The ground-state spin of spins 1/2 and 2 on a pair of butterflies sharing a wing tip

Sites 1, 2, 3, 5, 6, 7 have spin s = 2; site 4 has spin s = 1/2. H = Σ J Sᵢ·Sⱼ over 10 bonds:
J = 1 on 1–2, 1–3, 1–4, 2–3, 2–4, 4–5, 4–6, 5–6, 5–7, 6–7
Without diagonalizing, which total spin from 1/2 to 25/2 has the least energy E(S)? M is the total Sᶻ.

Bounds are rounded outwards (lower ones down, upper ones up). Differences and the percentage come from the printed bounds.

Lieb–Mattis fails on the loop 1–2–3–1, with its 3 antiferromagnetic bonds. A best collinear state turns 3, 4, 7 down and frustrates 1–2, 5–6, for an energy −28 + 2×8 = −12 and |M| = 7/2.

S(A) sums the spins on the sites A, and a ⊗ b → c gives the sizes of two spins and of their sum. In a coupled state Sᵢ acts as gᵢS(A) (projection theorem), with g = 1 at first. Joining A to B adds the energy K times the product S(A)·S(B), where K = Σ J gᵢgⱼ over the bonds between them:
  Align S(4,7) to 5/2: g = 1/5 for s = 1/2 and 4/5 for s = 2.
  S₅ with S₆, 2 ⊗ 2 → 2: product (6 − 6 − 6)/2 = −3, K = 1, energy −3; g scales by 1/2 and 1/2.
  S(4,7) with S(5,6), 5/2 ⊗ 2 → 1/2: product (0.75 − 8.75 − 6)/2 = −7, K = 2×1×(1/5)×(1/2) + 2×1×(1/2)×(4/5) = 1, energy −7; g scales by (8.75 − 7)/0.75 = 7/3 and −4/3.
  S₁ with S₂, 2 ⊗ 2 → 2: product (6 − 6 − 6)/2 = −3, K = 1, energy −3; g scales by 1/2 and 1/2.
  S₃ with S(4,5,6,7), 2 ⊗ 1/2 → 5/2: product (8.75 − 6 − 0.75)/2 = 1, K = 0, energy 0; g scales by (6 + 1)/8.75 = 4/5 and 1/5.
  S(1,2) with S(3…7), 2 ⊗ 5/2 → 1/2: product (0.75 − 6 − 8.75)/2 = −7, K = 2×1×(1/2)×(4/5) + 2×1×(7/75)×(1/2) = 67/75, energy −469/75.
So min E ≤ −2×3 − 7 − 469/75 = −1444/75, with S = 1/2. A matrix-product state certifies E(1/2) ≤ −19.636. Any sector with a lower bound above that is out.

Split H − 2M into solvable pieces, whose minima add up to a lower bound. M′ is a piece's own M:
  S₄·S(1,2,5,6) is least at 1/2 ⊗ 8 → 15/2: −4.5
  0.5 S(1,2,3)² − 2M′ is least at spin 1: 0.5×2 − 2×1 = −1; likewise S(5,6,7)²
The pieces' fields total 2 on 1, 2, 3, 5, 6, 7; 0 on 4. The field missing on single spins costs at most 2×(1/2) = 1. Subtract the squares' s(s+1) terms, 18. The sum is −4.5 − 2×1 − 1 − 18 = −25.5, so at M = S, E(S) ≥ −25.5 + 2S. That reaches −19.636 at S ≈ 2.93, and excludes S ≥ 7/2.

A moment bound minimizes ⟨H⟩ requiring only ⟨O†O⟩ ≥ 0 for spin polynomials O of a given degree (at degree 3, scalars and vectors on connected sites), and that S² acts as S(S+1) in the moments used. Optimality adds two facts about a sector's lowest state: ⟨[H, Sᵢ·Sⱼ×Sₖ]⟩ = 0, and ⟨[O, [H, O]]⟩ ≥ 0 for O = Σ c Sᵢ·Sⱼ. Certified bounds on E(S) (costs are for S = 1/2), with a dash where one wasn't run:
S | multiplets | degree 1 (7 moments, <0.1 s) ≥ | degree 2 (54, <0.1 s) ≥ | + optimality (54, <0.1 s) ≥ | + degree 3 (131, 0.1 s) ≥ | trial ≤
1/2 | 245 | −22.993 | −19.887 | −19.856 | −19.831 | −19.636
3/2 | 440 | −22.707 | −19.197 | −19.178 | −19.145 | −19.143
5/2 | 555 | −21.899 | −17.984 | – | – | –
The spins not listed are already excluded.

Degree 1 removes none; degree 2 removes S = 3/2 and 5/2. E(1/2) is enclosed to 0.195 (0.99% of 19.636). So the ground state has S = 1/2, and not the collinear 7/2. The lowest level of another spin lies between −19.145 + 19.636 = 0.491 and −19.143 + 19.831 = 0.688 higher.

Uncertified, symmetrized ⟨Sᵢ·Sⱼ⟩ at S = 1/2 in the last relaxation (trial state in brackets), for one bond of each symmetry class: −1.63 (−3.00) on 1–2, −3.46 (−2.86) on 1–3, −0.68 (−0.55) on 1–4.